Seven quantum particles joined as a network of 12 bonds: bounds from springs

Seven distinguishable particles of mass 1, except that number 5 has mass 2, move in the three-dimensional continuum at zero total momentum. They are bonded along 16, 17, 25, 26, 27, 35, 36, 37, 45, 46, 47, 57, and H = Σpᵢ²/2mᵢ + Σ_bonds v(r), with ħ = 1. Bound the ground-state energy E for v = −1/√r and v = r.

Bounds are rounded outwards (lower ones down, upper ones up), and the constants in their formulas in the safe direction. Percentages come from the printed numbers.

If the kinetic energy is at least Σap², with each p conjugate to its bond, then E is at least the sum of the lowest levels e(a) of ap² + v. The naive split divides each particle's 1/2m equally among its bonds. Any springs kr²/2 on the bonds give a split that wastes nothing: if their ground state has ⟨r²⟩ = (3/2)D on a bond, then a = kD²/2 and p = Σₗ⟨rₗ·r⟩pₗ/⟨r²⟩ (optimized Hall–Post). In the tables D, a and e are rounded down in turn, and sums count each bond of a row. For k = 1 the normal modes' z = ω² solve (z − 3)³(z³ − 13z² + 50z − 52) = 0, and are 1.68, 3, 3, 3, 4.64, 6.68, so Σω = ΣD ≈ 11.23.
bonds | naive a | D | a
16 | 1/4 + 1/8 = 3/8 | 1.07994 | 0.58313
17 | 1/4 + 1/10 = 7/20 | 1.06056 | 0.56239
25, 35, 45 | 1/6 + 1/16 = 11/48 | 0.84733 | 0.35898
26, 36, 46 | 1/6 + 1/8 = 7/24 | 0.99341 | 0.49343
27, 37, 47 | 1/6 + 1/10 = 4/15 | 0.94286 | 0.44449
57 | 1/16 + 1/10 = 13/80 | 0.73900 | 0.27306

For v = −1/√r, scaling gives e(a) ≥ −0.438042/a^(1/3). The best springs obey k ∝ 1/D^(5/4), solved by iteration (0.06 s) and rounded.
bond | naive e | e at k = 1 | tuned k | D | a | e
16 | −0.6075 | −0.5244 | 0.45 | 1.5552 | 0.5441 | −0.5366
17 | −0.6216 | −0.5307 | 0.47 | 1.4937 | 0.5243 | −0.5433
25 (×3) | −0.7159 | −0.6164 | 0.8 | 0.9790 | 0.3833 | −0.6031
26 (×3) | −0.6606 | −0.5544 | 0.58 | 1.2729 | 0.4698 | −0.5635
27 (×3) | −0.6806 | −0.5740 | 0.67 | 1.1341 | 0.4308 | −0.5800
57 | −0.8028 | −0.6752 | 1 | 0.8209 | 0.3369 | −0.6296
Summing over bonds gives E ≥ −8.2032 (naive), −6.9647 (k = 1) and −6.9493 (tuned k). Parabolas α + 0.0786 kr²/2 that touch v lie above it, so envelope theory gives Σα + (3/2)Σω ≤ −9.5323 + 13.6008 × √0.0786, and E ≤ −5.7192. A Gaussian with variances sD has ⟨H⟩ ≤ 3.4002/s − 9.9746/s^(1/4), so E ≤ −6.7463 at s = 1.51. Write it as exp(−ρ²/4s). Any function of this hyperradius ρ sees at most −0.75560∇² − 20.181/√ρ in 18 dimensions, the operator that reproduces those terms, so E ≤ −6.7829.
Thus −6.9493 ≤ E ≤ −6.7829. Relative to the best upper bound, the three splits fall short by 21%, 2.7% and 2.5%, and the envelope misses by 16%. Tuning the springs closes 8% of the gap left at k = 1.

For v = r, scaling gives e(a) ≥ 2.3381 a^(1/3). The best springs obey k ∝ 1/√D, solved by iteration (0.06 s) and rounded.
bond | naive e | e at k = 1 | tuned k | D | a | e
16 | 1.686 | 1.95337 | 0.8 | 1.19847 | 0.57453 | 1.94372
17 | 1.647 | 1.92993 | 0.81 | 1.16944 | 0.55387 | 1.92013
25 (×3) | 1.430 | 1.66170 | 0.93 | 0.88878 | 0.36731 | 1.67445
26 (×3) | 1.550 | 1.84758 | 0.84 | 1.07539 | 0.48571 | 1.83790
27 (×3) | 1.504 | 1.78436 | 0.87 | 1.00404 | 0.43852 | 1.77634
57 | 1.275 | 1.51687 | 1 | 0.76624 | 0.29356 | 1.55392
Summing over bonds gives E ≥ 18.060 (naive), 21.28109 (k = 1) and 21.28384 (tuned k). Parabolas α + 0.914 kr²/2 that touch v lie above it, so envelope theory gives Σα + (3/2)Σω ≤ 7.511 + 15.724 × √0.914, and E ≤ 22.544. A Gaussian with variances sD has ⟨H⟩ ≤ 3.9310/s + 19.145 √s, so E ≤ 21.346 at s = 0.552. Functions of its hyperradius see at most −0.87356∇² + 4.5756 ρ in 18 dimensions, so E ≤ 21.333.
Thus 21.28384 ≤ E ≤ 21.333. Relative to the best upper bound, the three splits fall short by 15%, 0.24% and 0.23%, and the envelope misses by 5.7%. Tuning the springs closes 5% of the gap left at k = 1.